Moment hierarchy for a compass-type model on the pyrochlore lattice, K = (−1, −1)

Spins 1/2 with Pauli matrices σ = (X, Y, Z) sit on the infinite pyrochlore lattice (corner-sharing tetrahedra). Its 3D cell has four sites (A1 to A4), and A2(0,0,−1) is A2 shifted by (0,0,−1) cells. Each cell's twelve bonds form two symmetry classes:
class 1, K₁ = −1: x-bonds A1–A2, A3–A4; y-bonds A1–A2(0,0,−1), A3–A4(−1,1,0) (making chains)
class 2, K₂ = −1: x-bonds A1–A3(1,0,0), A1–A4(0,1,0), A2–A3(1,0,1), A2–A4(0,1,1); y-bonds A1–A3, A1–A4, A2–A3, A2–A4 (making a connected net)
H = Σ K σᵞᵢσᵞⱼ counts each bond once. Here γ is the bond's own axis. Bound the ground-state energy per site, e.

Bounds and proved ranges are rounded outwards (lower ends down, upper ends up), and a tiny safety margin can shift even round values. Gaps and percentages come from the printed numbers.

Let k₁, k₂ be the means of ⟨σᵞσᵞ⟩ over each class. Then e = −k₁ − 2k₂. A symmetry that permutes the bonds' axes permutes X, Y and Z with them, by a rotation that includes time reversal if the permutation is odd. Squares give a first bound. Products are symmetrized, so that anticommuting strings cancel, and a string outside H is bounded by ±1.
Call A1 site 0 and A2, A2(0,0,−1), A3(1,0,0), A4(0,1,0), A3, A4 sites 1 to 6, with T₁ = X₀X₁+Y₀Y₂ and T₂ = X₀X₃+X₀X₄+Y₀Y₅+Y₀Y₆. For V = −4.1 + T₁ + T₂,
  0 ≤ V² = 16.81 − 8.2 T₁ − 8.2 T₂ + T₁² + 2T₁T₂ + T₂².
On average T₁ = 2k₁, T₂ = 4k₂, T₁² = 2, T₁T₂ ≤ 4 and T₂² ≤ 8, so −16.4 k₁ − 32.8 k₂ ≥ −34.81.
Multiplying by 5/82 gives e ≥ −2.1226.

Any state bounds e from above. These repeat a unit along the given cell vectors, perhaps with commuting or disjoint gates on top, so that interval arithmetic can evaluate them on the infinite lattice.
optimized unit | repeated by | e ≤
four unentangled spins | (1,0,0) (0,1,0) (0,0,1) | −1.5 + 10⁻⁶
four spins with 12 commuting gates exp(−iθSᶻSᶻ), one a bond, in local axes | (1,0,0) (0,1,0) (0,0,1) | −1.6286
one 16-site cluster | (1,1,1) (1,−1,1) (1,−1,−1) | −1.6030
one 16-site cluster joined by three 4-site gates | (1,1,1) (1,−1,1) (1,−1,−1) | −1.6338

The matrix ⟨P†Q⟩ over any list of operators is positive semidefinite in every state. A ground state averaged over symmetries keeps its energy, so entries can be equated under translations and 16 point operations, and many vanish or coincide by spin symmetries and time reversal. Optimizing over the remaining entries, or moments, is a semidefinite program, whose dual certificate is verified in interval arithmetic. The list is centred on A1, with 1 included, and reach is the sum of an operator's sites' distances from the centre, in bonds. For example, with A1, A2, A2(0,0,−1), A3(1,0,0) as sites 0 to 3, the matrix's real part includes
P \ Q | X₀ | X₁ | X₃ | iZ₀Y₂
X₀ | 1 | k₁ | k₂ | k₁
X₁ | k₁ | 1 | ⟨X₁X₃⟩ | 0
X₃ | k₂ | ⟨X₁X₃⟩ | 1 | 0
iZ₀Y₂ | k₁ | 0 | 0 | 1

rung | operators added (how many) | moments | e ≥ | relative gap to −1.6338 | uncertified k₁, k₂ | seconds
1 | X, Y, Z to reach 1 (21); H's own bond strings to reach 1 (6) | 7 | −2.1214 | 30% | 0.71, 0.71 | <0.1
2 | X, Y, Z to reach 3 (219); H's own bond strings to reach 4 (48) | 159 | −2.1214 | 30% | 0.71, 0.71 | 0.1
3 | other Pauli strings on bonds to reach 4 (384) | 567 | −1.7200 | 5.3% | 0.58, 0.57 | 0.4
4 | products of spins two steps apart to reach 2 (243) | 1085 | −1.7019 | 4.2% | 0.57, 0.57 | 1
5 | three-spin products to reach 2 (405) | 1390 | −1.6933 | 3.6% | 0.56, 0.57 | 2
6 | X, Y, Z to reach 4 (453); H's own bond strings to reach 5 (102); other Pauli strings on bonds to reach 7 (2160); products of spins two steps apart to reach 3 (567); three-spin products to reach 3 (945) | 6955 | −1.6722 | 2.4% | 0.55, 0.56 | 92
Three-spin products live on connected triples.

Starting from rung 5's −1.6933, each group of operators is either dropped or extended by one shell, and the extensions' gains were used to choose rung 6:
operators | e ≥ if dropped | next reach (how many) | moments | e ≥ if extended
X, Y, Z | −1.7169 | 4 (453) | 1946 | −1.6872
H's own bond strings | −1.6941 | 5 (102) | 1808 | −1.6920
other Pauli strings on bonds | −1.7253 | 5 (816) | 2257 | −1.6872
products of spins two steps apart | −1.7037 | 3 (567) | 2309 | −1.6899
three-spin products | −1.7019 | 3 (945) | 2028 | −1.6868
Dropping other Pauli strings on bonds costs most, 0.032 or 54% of that rung's gap. Of the extensions that were run, that of three-spin products gains most, 0.0065 or 11% of that rung's gap.

Rung 6 raises the −2.1226 worked out above to −1.6722, with a separate certificate that isn't printed. So −1.6722 ≤ e ≤ −1.6338, which is 0.1338 to 0.1722 below the unentangled state's −1.5. Diagonalizing 16 sites with periods (1,1,1) (1,−1,1) (1,−1,−1) gives an uncertified −1.6912, which the lower bound rules out for the infinite lattice. Minimizing and maximizing a mean under rung 5 and e ≤ −1.6338 bounds it too.
symmetry-averaged mean | rung 6, uncertified | best trial state | proved range
k₁ | 0.553 | 0.537 | 0.443 to 0.628
k₂ | 0.560 | 0.548 | 0.502 to 0.596

At other values of K₂, rung 5 and a state with commuting gates, its repeating unit and angles chosen afresh for each row, give these bounds, beside the rung's uncertified means:
K₂ | e ≥ | e ≤ | relative gap | k₁ | k₂
−1.75 | −2.5557 | −2.4608 | 3.9% | 0.52 | 0.58
−1.5 | −2.2660 | −2.1815 | 3.9% | 0.53 | 0.58
−1.25 | −1.9782 | −1.9038 | 3.9% | 0.55 | 0.57
−0.75 | −1.4126 | −1.3574 | 4.1% | 0.58 | 0.56
−0.5 | −1.1390 | −1.0932 | 4.2% | 0.60 | 0.54
0 | −0.7072 | −0.6249 | 13% | 0.71 | 0.00